Closing an energy window from both sides: two Si–H σ bonds and two Si–Si σ bonds of trisilane

Trisilane (H₈Si₃, SMILES [SiH3][SiH2][SiH3], with its heavy atoms numbered from the left). Bond lengths in Å: Si1–Si2, Si2–Si3 2.31; Si1–H4, Si1–H5 1.47. We keep 8 electrons in 8 localized RHF/cc-pVDZ orbitals, and freeze the other 42. Filled in the mean field: 1 = σ(Si1–H4), 2 = σ(Si1–H5), 3 = σ(Si1–Si2), 4 = σ(Si2–Si3). Empty: 5 = σ*(Si1–Si2), 6 = σ*(Si2–Si3), 7 = σ*(Si1–H4), 8 = σ*(Si1–H5).

H = Σ h_pq E_pq + ½ Σ (pq|rs)(E_pq E_rs − δ_qr E_ps), where E_pq = a_p†a_q + b_p†b_q, and a and b annihilate up and down electrons. Our bounds are for this finite model, defined by these rounded integrals, with h_pq = h_qp, (pq|rs) = (qp|rs) = (rs|pq) and all others zero. Repulsion integrals under 10 were replaced by their mean field. All energies are in millihartree.
h11 = −2525, h22 = −2525, h33 = −2628, h44 = −2186, h55 = −1961, h66 = −1530, h77 = −1914, h88 = −1914, h12 = −62, h13 = −84, h14 = 1, h15 = −80, h17 = −97, h18 = −62, h23 = −84, h24 = 1, h25 = −80, h27 = −62, h28 = −97, h34 = −95, h35 = −110, h36 = −52, h37 = −63, h38 = −63, h45 = 107, h46 = −163, h56 = 31, h57 = −28, h58 = −28, h67 = −25, h68 = −25, h78 = −37
(11|11) = 587, (11|22) = 272, (11|33) = 266, (11|44) = 156, (11|55) = 264, (11|66) = 150, (11|77) = 487, (11|88) = 300, (22|22) = 587, (22|33) = 266, (22|44) = 156, (22|55) = 264, (22|66) = 150, (22|77) = 300, (22|88) = 487, (33|33) = 500, (33|44) = 263, (33|55) = 386, (33|66) = 256, (33|77) = 288, (33|88) = 288, (44|44) = 500, (44|55) = 256, (44|66) = 386, (44|77) = 160, (44|88) = 160, (55|55) = 345, (55|66) = 244, (55|77) = 277, (55|88) = 277, (66|66) = 345, (66|77) = 156, (66|88) = 156, (77|77) = 456, (77|88) = 315, (88|88) = 456
(15|15) = 13, (17|17) = 112, (18|18) = 16, (25|25) = 13, (27|27) = 16, (28|28) = 112, (35|35) = 73, (36|36) = 13, (37|37) = 16, (38|38) = 16, (45|45) = 13, (46|46) = 73, (56|56) = 13, (57|57) = 17, (58|58) = 17, (78|78) = 21
(11|13) = 15, (11|17) = −87, (11|27) = 31, (11|28) = 42, (11|35) = 54, (11|37) = 32, (11|45) = −14, (11|46) = 15, (11|57) = 22, (11|58) = −18, (11|78) = 23, (22|17) = 42, (22|18) = 31, (22|23) = 15, (22|28) = −87, (22|35) = 54, (22|38) = 32, (22|45) = −14, (22|46) = 15, (22|57) = −18, (22|58) = 22, (22|78) = 23, (33|15) = 26, (33|17) = 40, (33|25) = 26, (33|28) = 40, (33|34) = 12, (33|45) = −26, (33|46) = 52, (33|57) = 11, (33|58) = 11, (33|78) = −18, (44|15) = 14, (44|17) = 10, (44|25) = 14, (44|28) = 10, (44|34) = 12, (44|35) = −52, (44|36) = 26, (55|15) = 15, (55|17) = 34, (55|25) = 15, (55|28) = 34, (55|45) = −14, (55|46) = 48, (66|15) = 13, (66|17) = 11, (66|25) = 13, (66|28) = 11, (66|35) = −48, (66|36) = 14, (77|17) = −63, (77|27) = 19, (77|28) = 40, (77|35) = 56, (77|37) = 18, (77|45) = −15, (77|46) = 18, (77|57) = 10, (77|78) = 12, (88|17) = 40, (88|18) = 19, (88|28) = −63, (88|35) = 56, (88|38) = 18, (88|45) = −15, (88|46) = 18, (88|58) = 10, (88|78) = 12
(15|17) = 11, (15|57) = 10, (17|35) = 12, (18|78) = 14, (25|28) = 11, (25|58) = 10, (27|78) = 14, (28|35) = 12, (35|46) = −17, (36|56) = −10, (37|57) = 14, (38|58) = 14, (45|56) = 10

We want a narrow window on the energy E of the lowest singlet. Is the lower bound or the trial state more at fault? The variational 2-RDM (two-electron reduced density matrix) lower bound, or bootstrap, is a semidefinite program. Its unknowns are the one- and two-body moments (expectation values), and it minimizes ⟨H⟩ under conditions that the true state meets. The moments that it finds, the minimizer, need not be those of any state. They can be taken real, and averaged over spin rotations. We start with the sum rules ⟨N⟩ = 8, ⟨E_pq N⟩ = 8⟨E_pq⟩ and ⟨S²⟩ = 0, and with ⟨O†O⟩ ≥ 0 for every O that removes two electrons (the P condition), adds two (Q) or moves one (G). At each step we try further conditions, going on to larger ones, up to a limit, if none gains much. We shortlist them by their results, and from that list keep the cheapest that gains at least two thirds as much as the best. We then try some larger trial states, and take the smallest that would gain more than that condition did. As if full CI were out of reach, we allow at most 1499 coefficients.

For orbital 1, say, α1 = a1†a1, β1 = b1†b1, α1′ = 1 − α1, n1 = E11, and m1 = 2 − n1. A configuration lists the number of electrons in each orbital. The upper bound comes from a cheap configuration-interaction (CI) trial state, here CI in the configurations 22220000, 02220020, 20220002, 22200200, 22022000 and 22111100, at −12068.263. Its main configurations, with their weights rounded down, are 22220000 97.5%, 02220020 0.75%, 20220002 0.75%, 22200200 0.43%, 22022000 0.42%, 22111100 0.06%. We start from the minimizer's likeliest configuration, and add others, now and later, in order of their gains in perturbation theory. Numbers are computed in floating point unless they are called proved. Proved bounds are rounded outwards. Unproved energies and gains can be off by 1 in their last digit, as we round them so that they add up. Working uses the printed numbers, an expectation value given without working uses the unrounded moments, and a 0 may be a small number rounded.

Step 1. P, Q and G give −12074.162, which leaves a gap of 5.899. We show a few of the moments, rounded, in units of 10⁻⁴. We mostly pick ones that differ a lot from the trial state's, or that a test below depends on.
moment | meaning | trial state | minimizer
m1m2 | holes in σ(Si1–H4) times holes in σ(Si1–H5) | 0 | 137
m1n7 | holes in σ(Si1–H4) times electrons in σ*(Si1–H4) | 302 | 377
m1n8 | holes in σ(Si1–H4) times electrons in σ*(Si1–H5) | 0 | 139
m2n7 | holes in σ(Si1–H5) times electrons in σ*(Si1–H4) | 0 | 139
E21² | a pair from σ(Si1–H4) to σ(Si1–H5) | 0 | 73
E71² | a pair from σ(Si1–H4) to σ*(Si1–H4) | −1716 | −1860
E82² | a pair from σ(Si1–H5) to σ*(Si1–H5) | −1716 | −1860
Against the trial state, the minimizer changes the terms of H that move no electrons by +9.55. Among the others, it saves most on moving a pair from σ(Si1–H4) to σ*(Si1–H4) (−1.60), then a pair from σ(Si1–H5) to σ*(Si1–H5) (−1.60), then a pair from σ(Si1–Si2) to σ*(Si1–Si2) (−1.49).
With K = n5 + n6 + n7 + n8 electrons excited, ⟨K(K − 1)⟩/⟨K⟩ would be 1 for double excitations alone. It is 1.00 in the trial state and 2.23 in the minimizer, whose excitations come in larger bunches.

Erdahl's T1 condition is ⟨O†O + OO†⟩ ≥ 0 for any sum O of products of three annihilators. The three-body terms cancel. T2 is like T1, but for products of a creator followed by two annihilators. The negative eigenvalues of the whole T1 matrix, over spin orbitals, add up to −1189 in those units, with most weight on products of the orbitals 357 (5%), 358 (5%), 178 (5%) and 278 (5%). Those of T2 add up to −6038, led by 1†28 (2%), 2†17 (2%), 7†17 (2%) and 8†28 (2%).

To find the numbered tests, we scan thousands of simple inequalities at the minimizer, and pick a few that it breaks, favouring short ones with a large estimated gain.

(1) This tests the amplitude for moving a pair from σ(Si1–H4) to σ(Si1–H5) with the T1 operators u = a1b1a7, v = a2b2a7 and w = a3b3a7, writing (u,v) for ⟨u†v + vu†⟩.
(u,u) = ⟨α1β1α7 + α1′β1′α7′⟩ = ⟨α7 + α1′β1′ − α1′α7 − β1′α7⟩ = 97 + 96 − 94 − 94 = 5
(v,v) = ⟨α2β2α7 + α2′β2′α7′⟩ = ⟨α7 + α2′β2′ − α2′α7 − β2′α7⟩ = 97 + 96 − 35 − 35 = 123
(w,w) = ⟨α3β3α7 + α3′β3′α7′⟩ = ⟨α7 + α3′β3′ − α3′α7 − β3′α7⟩ = 97 + 67 − 25 − 25 = 114
(u,v) = ⟨a2†b2†b1a1⟩ = 37
(u,w) = ⟨a3†b3†b1a1⟩ = 32
(v,w) = ⟨a3†b3†b2a2⟩ = 32
For O = 6u − v − w, (O,O) = 36(5) + 123 + 114 − 12(37) − 12(32) + 2(32) = −347, which is impossible. The trial state gives 269.

Braces limit O to some orbitals. Three sets in braces give the orbitals for each of O's three factors. Doublet or quartet limits O to that spin.
A condition's cost is its number of Lagrange multipliers: one for an equation or inequality, and r(r + 1)/2 for each spin block with r rows, which makes 6304 for P, Q and G. Its least eigenvalue is that of its matrix at the current minimizer, in the moments' units, with a row for each distinct product of operators. Its gain is the rise in the bound when we add it and solve again.
To search for good orbitals for a type of condition, we estimate the gains of many choices, solve with up to three of the most promising, and list the best. Other candidates may just take the orbitals of a numbered test. In all we solve with 7 conditions, and list 4.
condition | cost | least eigenvalue | gain
(1) with any coefficients | 6 | −11 | 0.262
T2 on {5,7,8} | 423 | −16 | 0.286
doublet T2 on {5,7,8}†{1,7}{1,5,8} | 561 | −16 | 0.353
quartet T1 on {1,2,3,5,6,7,8} | 630 | −14 | 0.554
We keep quartet T1 on {1,2,3,5,6,7,8}, and the gap falls to 5.345.

We can also lower the upper bound. The trial state has 7 coefficients, one for each spin-adapted configuration, and we try some with more.
trial state | coefficients | fall in energy
the same CI with 12121010 and 21121001 added | 11 | 0.623
CI with a fixed number of electrons in each group of orbitals (2 in {1,7}, 2 in {2,8}, 2 in {3,5}, 2 in {4,6}) | 150 | 1.275
CISD (up to two electrons moved from 22220000) | 153 | 2.627
CISDTQ (up to four electrons moved from 22220000) | 1195 | 3.332
We move to the same CI with 12121010 and 21121001 added, at −12068.886, and the gap falls to 4.722.

Step 2.
moment | meaning | trial state | minimizer
m1n8 | holes in σ(Si1–H4) times electrons in σ*(Si1–H5) | 0 | 140
m2n7 | holes in σ(Si1–H5) times electrons in σ*(Si1–H4) | 0 | 140
m2n8 | holes in σ(Si1–H5) times electrons in σ*(Si1–H5) | 302 | 369
E21² | a pair from σ(Si1–H4) to σ(Si1–H5) | 0 | 72
E71² | a pair from σ(Si1–H4) to σ*(Si1–H4) | −1709 | −1832
⟨K(K − 1)⟩/⟨K⟩ is 2.15, against 1.00 in the trial state.

The negative eigenvalues of T1 add up to −738, led by 157 (4%), 258 (4%), 357 (4%) and 358 (4%). Those of T2 add up to −4558, led by 7†28 (2%), 8†17 (2%), 1†28 (2%) and 2†17 (2%).

(2) This tests the amplitude for moving a pair from σ(Si1–H4) to σ(Si1–H5) with the T1 operators u = a2b2a8, v = a1b1a8 and w = a3b3a8.
(u,u) = ⟨α2β2α8 + α2′β2′α8′⟩ = ⟨α8 + α2′β2′ − α2′α8 − β2′α8⟩ = 94 + 93 − 92 − 92 = 3
(v,v) = ⟨α1β1α8 + α1′β1′α8′⟩ = ⟨α8 + α1′β1′ − α1′α8 − β1′α8⟩ = 94 + 93 − 35 − 35 = 117
(w,w) = ⟨α3β3α8 + α3′β3′α8′⟩ = ⟨α8 + α3′β3′ − α3′α8 − β3′α8⟩ = 94 + 62 − 21 − 20 = 115
(u,v) = ⟨a2†b2†b1a1⟩ = 36
(u,w) = ⟨a3†b3†b2a2⟩ = 33
(v,w) = ⟨a3†b3†b1a1⟩ = 33
For O = 6u − v − w, (O,O) = 36(3) + 117 + 115 − 12(36) − 12(33) + 2(33) = −422, which is impossible. The trial state gives 268.

We solve with 7 conditions, and list 4.
condition | cost | least eigenvalue | gain
T1 on {1,2,3,8} | 220 | −12 | 0.371
doublet T2 on {5,7}†{5,7}{1,3,7} | 253 | −12 | 0.153
doublet T2 on {5,7,8}†{1,7}{1,5,8} | 561 | −12 | 0.236
quartet T1 on {1,3,4,5,6,7,8} | 630 | −3.0 | 0.012
We keep T1 on {1,2,3,8}, and the gap falls to 4.351.

trial state | coefficients | fall in energy
the same CI with 02221010 and 20221001 added | 13 | 0.518
the same CI with 02221010, 20221001, 00220022, 22020020, 22020002, 20220020, 02220002 and 22202000 added | 19 | 1.227
multireference CISD (up to two electrons moved from 22220000 or 02220020) | 261 | 2.384
CISDTQ (up to four electrons moved from 22220000) | 1195 | 2.709
We move to the same CI with 02221010 and 20221001 added, at −12069.404, and the gap falls to 3.833.

Step 3.
moment | meaning | trial state | minimizer
m1n7 | holes in σ(Si1–H4) times electrons in σ*(Si1–H4) | 309 | 364
m1n8 | holes in σ(Si1–H4) times electrons in σ*(Si1–H5) | 0 | 86
m2n7 | holes in σ(Si1–H5) times electrons in σ*(Si1–H4) | 0 | 87
E31² | a pair from σ(Si1–H4) to σ(Si1–Si2) | 0 | 66
E82² | a pair from σ(Si1–H5) to σ*(Si1–H5) | −1718 | −1831
Against the trial state, the minimizer changes the terms of H that move no electrons by +7.30. Among the others, it saves most on moving a pair from σ(Si1–H5) to σ*(Si1–H5) (−1.27), then a pair from σ(Si1–H4) to σ*(Si1–H4) (−1.25), then a pair from σ(Si1–Si2) to σ*(Si1–Si2) (−1.07).
⟨K(K − 1)⟩/⟨K⟩ is 1.95, against 1.00 in the trial state.

The negative eigenvalues of T1 add up to −597, led by 258 (4%), 346 (4%), 157 (4%) and 355 (4%). Those of T2 add up to −3550, led by 5†17 (2%), 1†35 (2%), 3†17 (2%) and 5†46 (2%).

(3) This tests the amplitude for moving a pair from σ(Si1–H4) to σ(Si1–Si2) with the T1 operators u = a1b1a7 and v = a3b3a7.
(u,u) = ⟨α1β1α7 + α1′β1′α7′⟩ = ⟨α7 + α1′β1′ − α1′α7 − β1′α7⟩ = 93 + 92 − 91 − 91 = 3
(v,v) = ⟨α3β3α7 + α3′β3′α7′⟩ = ⟨α7 + α3′β3′ − α3′α7 − β3′α7⟩ = 93 + 60 − 20 − 20 = 113
(u,v) = ⟨a3†b3†b1a1⟩ = 33
For O = 5u − v, (O,O) = 25(3) + 113 − 10(33) = −142, which is impossible. The trial state gives 144.

We can ask that a few orbitals have a positive reduced density matrix, with only the electron numbers and spins that the other orbitals can complete. Its higher moments are new unknowns, shared with any other condition on those orbitals. A density matrix has a row for each allowed state. Higher moments are chosen to make the least eigenvalue as large as possible, even where kept conditions share them.
We solve with 9 conditions, and list 6.
condition | cost | least eigenvalue | gain
(3) with any coefficients | 3 | −6.1 | 0.115
(3) for every choice of orbitals | 336 | – | 0.279
doublet T2 on {5,7,8}†{1,7}{1,5,8} | 561 | −10 | 0.152
quartet T1 on {1,3,4,5,6,7,8} | 630 | −2.5 | 0.012
density matrix of {1,3,5,7} | 945 | −0.52 | 0.401
doublet T2 on {1,5,7,8}†{5,7}{1,3,7} | 990 | −16 | 0.239
We keep (3) for every choice of orbitals, and the gap falls to 3.554.

trial state | coefficients | fall in energy
CI with a fixed number of electrons in each group of orbitals (2 in {1,7}, 2 in {2,8}, 2 in {3,5}, 2 in {4,6}) | 150 | 0.134
CISD (up to two electrons moved from 22220000) | 153 | 1.486
multireference CISD (up to two electrons moved from 22220000 or 02220020) | 261 | 1.866
CI with at most two singly occupied orbitals | 630 | 0.877
We move to CISD (up to two electrons moved from 22220000), at −12070.890, and the gap falls to 2.068.

Step 4.
moment | meaning | trial state | minimizer
m1m2 | holes in σ(Si1–H4) times holes in σ(Si1–H5) | 1 | 80
m1n7 | holes in σ(Si1–H4) times electrons in σ*(Si1–H4) | 319 | 362
m2n7 | holes in σ(Si1–H5) times electrons in σ*(Si1–H4) | 3 | 86
E75² | a pair from σ*(Si1–Si2) to σ*(Si1–H4) | 29 | 52
E82² | a pair from σ(Si1–H5) to σ*(Si1–H5) | −1736 | −1832
⟨K(K − 1)⟩/⟨K⟩ is 1.92, against 1.00 in the trial state.

The negative eigenvalues of T1 add up to −582, led by 137 (5%), 258 (4%), 357 (4%) and 358 (4%). Those of T2 add up to −3174, led by 5†17 (2%), 1†35 (2%), 2†35 (2%) and 3†28 (2%).

(4) This tests the amplitude for moving a pair from σ*(Si1–Si2) to σ*(Si1–H4) with the T1 operators u = a1a7b7, v = a1a5b5 and w = a1a8b8.
(u,u) = ⟨α1α7β7 + α1′α7′β7′⟩ = ⟨α1′ − α1′α7 − α1′β7 + α7β7⟩ = 96 − 91 − 90 + 91 = 6
(v,v) = ⟨α1α5β5 + α1′α5′β5′⟩ = ⟨α1′ − α1′α5 − α1′β5 + α5β5⟩ = 96 − 21 − 20 + 59 = 114
(w,w) = ⟨α1α8β8 + α1′α8′β8′⟩ = ⟨α1′ − α1′α8 − α1′β8 + α8β8⟩ = 96 − 21 − 20 + 89 = 144
(u,v) = ⟨a7†b7†b5a5⟩ = 26
(u,w) = ⟨a8†b8†b7a7⟩ = 28
(v,w) = ⟨a8†b8†b5a5⟩ = 23
For O = 9u − 2v − w, (O,O) = 81(6) + 4(114) + 144 − 36(26) − 18(28) + 4(23) = −262, which is impossible. The trial state gives 244. Mixing in 262/506 ≈ 52% of the trial state would repair it, so alone it can close at most that much of the gap.

Three-positivity is ⟨O†O⟩ ≥ 0 for every O with terms of degree one and three, with the three-body moments as new unknowns.
We solve with 9 conditions, and list 6.
condition | cost | least eigenvalue | gain
(4) alone | 1 | – | 0.034
quartet T1 on {3,4,5,6,7,8} | 210 | −2.0 | 0.005
T2 on {1,2,7} | 423 | −6.2 | 0.028
density matrix of {1,5,7,8} | 945 | −0.53 | 0.435
density matrix of {1,3,5,7} | 945 | −0.48 | 0.296
three-positivity on {1,3,7} | 1094 | −12 | 0.097
We keep the density matrix of {1,5,7,8}, and the gap falls to 1.633.

trial state | coefficients | fall in energy
the same CI with 00220022, 02022020, 20022002, 02200220, 20200202, 22002200, 02111120 and 20111102 added | 163 | 0.593
multireference CISD (up to two electrons moved from 22220000, 02220020 or 20220002) | 366 | 0.600
CISDT (up to three electrons moved from 22220000) | 569 | 0.041
CISDTQ (up to four electrons moved from 22220000) | 1195 | 0.705
We move to the same CI with 00220022, 02022020, 20022002, 02200220, 20200202, 22002200, 02111120 and 20111102 added, at −12071.483, and the gap falls to 1.040.

We stop here, at our limit of four steps.

T2′ extends T2 by letting each of its two squares add its own single annihilators, on any of the same orbitals, to O.
These four additions cost 2131. Leaving out each addition in turn would lose 0.323, 0.118, 0.174 and 0.435. For comparison, with the last trial state, P, Q and G would leave 0.437 with all of T1 at a cost of 15792, or 0.137 with all of T2′ at a cost of 164856.

For the conditions that we kept, the Lagrange multipliers write H as a constant plus terms with nonnegative expectation values (a sum-of-squares certificate, too long to print). Rounding them and the trial state, checking in exact arithmetic and rounding the result outwards proves −12072.524 ≤ E ≤ −12071.483.
Evaluating the certificate in the trial state shows where the remaining gap is, rounded so as to add up: 0.082 in P, 0.120 in Q, 0.512 in G, 0.102 in quartet T1 on {1,2,3,5,6,7,8}, 0.101 in T1 on {1,2,3,8}, 0.043 in (3) for every choice of orbitals and 0.080 in the density matrix of {1,5,7,8}. Full CI, which is affordable here, gives −12071.600, so 0.117 of the gap is the trial state's own error.